O(4) quantum rotors on the stacked triangular lattice

Each site of the infinite stacked triangular lattice (triangular layers directly above one another) has a unit vector n with 4 components, whose squared angular momentum L² has levels l(l + 2). A site has 6 in-plane bonds and 2 interlayer bonds.
H = ½ Σ L_i² − Σ_in-plane n_i·n_j − 0.1 Σ_interlayer n_i·n_j.
Bound the ground-state energy per site, e.

Bounds are rounded outwards (lower ones down, upper ones up). Gaps come from the printed bounds.

Write the coupling as −3.1n·γn, where the matrix γ has 5/31 on in-plane bonds and 1/62 on interlayer bonds. Then −1 ≤ γ ≤ 1, and dropping L² gives e ≥ −3.1. Next give each bond the share |γ_ij| of its ends' kinetic energy. Its ground state is rotation invariant, and there it is |γ_ij| times the pendulum L² − 6.2 cos θ, with cos θ = n_i·n_j, which is tridiagonal on the zonal harmonics C_l, since cos θ C_l = ((l + 2)C_(l+1) + l C_(l−1))/(2l + 2). Its off-diagonal entries are negative, so putting any positive numbers in place of the C_l bounds it by the least ratio of a row's value to its C_l. Successive ratios C_l/C_(l−1) = 0.364, 0.214, 0.139, 0.111, 1, 1, … give at least −2.257. The shares add up to ½ per site, so e ≥ −1.129.

Completing a square gives L_i² ≥ div F_i − F_i² for any tangent field F_i. For a matrix B = b(γ), let F_i be the part of (Bn)_i tangent to the sphere, and s = n_i·(Bn)_i. Then L_i² ≥ 3(B_ii − s) + s² − (Bn)_i², and s² − 3s ≥ −9/4. What is left of H is a quadratic form in unit vectors, which its extreme eigenvalue bounds, so
e ≥ (3/2) tr b − 9/8 − ½ max(b² + 6.2γ),
with the trace taken per site and the maximum over −1 ≤ γ ≤ 1. Closed walks, with steps u = 5/31 and v = 1/62, give tr γ² = 6u² + 2v² = 301/1922, tr γ³ = 12u³ ≈ 0.0504, tr γ⁴ = 90u⁴ + 72u²v² + 6v⁴ ≈ 0.0614, tr γ⁵ = 360u⁵ + 240u³v² ≈ 0.0396 and tr γ⁶ = 2040u⁶ + 2700u⁴v² + 540u²v⁴ + 20v⁶ ≈ 0.0364, while tr γ = 0.
b = 2.31 − 1.34γ has tr b = 2.31 and b² + 6.2γ = 5.3361 + 0.0092γ + 1.7956γ² ≤ 7.141, so e ≥ −1.231.
b = 2.51 − 1.37γ − 0.75γ² has tr b ≈ 2.39254 and b² + 6.2γ = 6.3001 − 0.6774γ − 1.8881γ² + 2.055γ³ + 0.5625γ⁴ ≤ 6.353, so e ≥ −0.713.
b = 2.51 − 1.27γ − 0.58γ² − 0.33γ³ has tr b ≈ 2.40255 and b² + 6.2γ = 6.3001 − 0.1754γ − 1.2987γ² − 0.1834γ³ + 1.1746γ⁴ + 0.3828γ⁵ + 0.1089γ⁶ ≤ 6.309, so e ≥ −0.676.
The spherical model's b = √(6.2 − 6.2γ) has tr b ≥ 2.4175 by Gauss quadrature, so e ≥ −0.599, which is the spin-wave energy less 9/8.

From above, independent rotors with |ψ|² = exp(κ cos θ) have ⟨cos θ⟩ = m(κ) = I₂(κ)/I₁(κ) and energy (3/8)κm − 3.1m². At κ = 3.4, m = 0.6084 and e ≤ −0.371. The bound from a Jastrow state, |ψ|² = exp(−0.49 × potential energy), is only −0.175. If |ψ|² is the distribution of the directions of correlated Gaussian vectors, the bound is only −0.307.

The table collects the lower bounds, by the degree of b. Gaps to −0.371 are relative to the best trial state's |e|, 0.371.
method | e ≥ | gap | seconds
single bonds | −1.129 | 204% | –
degree 1 | −1.231 | 232% | 0.005
degree 2 | −0.713 | 92% | 0.008
degree 3 | −0.676 | 82% | 0.01
degree 5 | −0.621 | 67% | 0.02
degree 8 | −0.604 | 63% | 0.08
square root | −0.599 | 61% | 0.1
So −0.599 ≤ e ≤ −0.371. Second-order perturbation theory gives −(3 × 1 + 0.01)/12 ≈ −0.251, above a trial state. Spin waves give −3.1 + 3/2 × 2.418 ≈ 0.53, above a trial state.

With the coupling scaled, and the better lower bound's gap relative to the size of the upper bound:
factor | e ≥ (bonds) | e ≥ (square root) | e ≤ | state | gap
1/8 | −0.02481 | −0.00555 | −0.00387 | Jastrow | 43%
1/4 | −0.0970 | −0.0237 | −0.0150 | Jastrow | 58%
1/2 | −0.352 | −0.111 | −0.058 | Gaussian | 91%
2 | −3.14 | −2.20 | −1.89 | product | 16%
4 | −7.79 | −6.28 | −5.89 | product | 6.6%
16 | −39.75 | −36.22 | −35.60 | product | 1.7%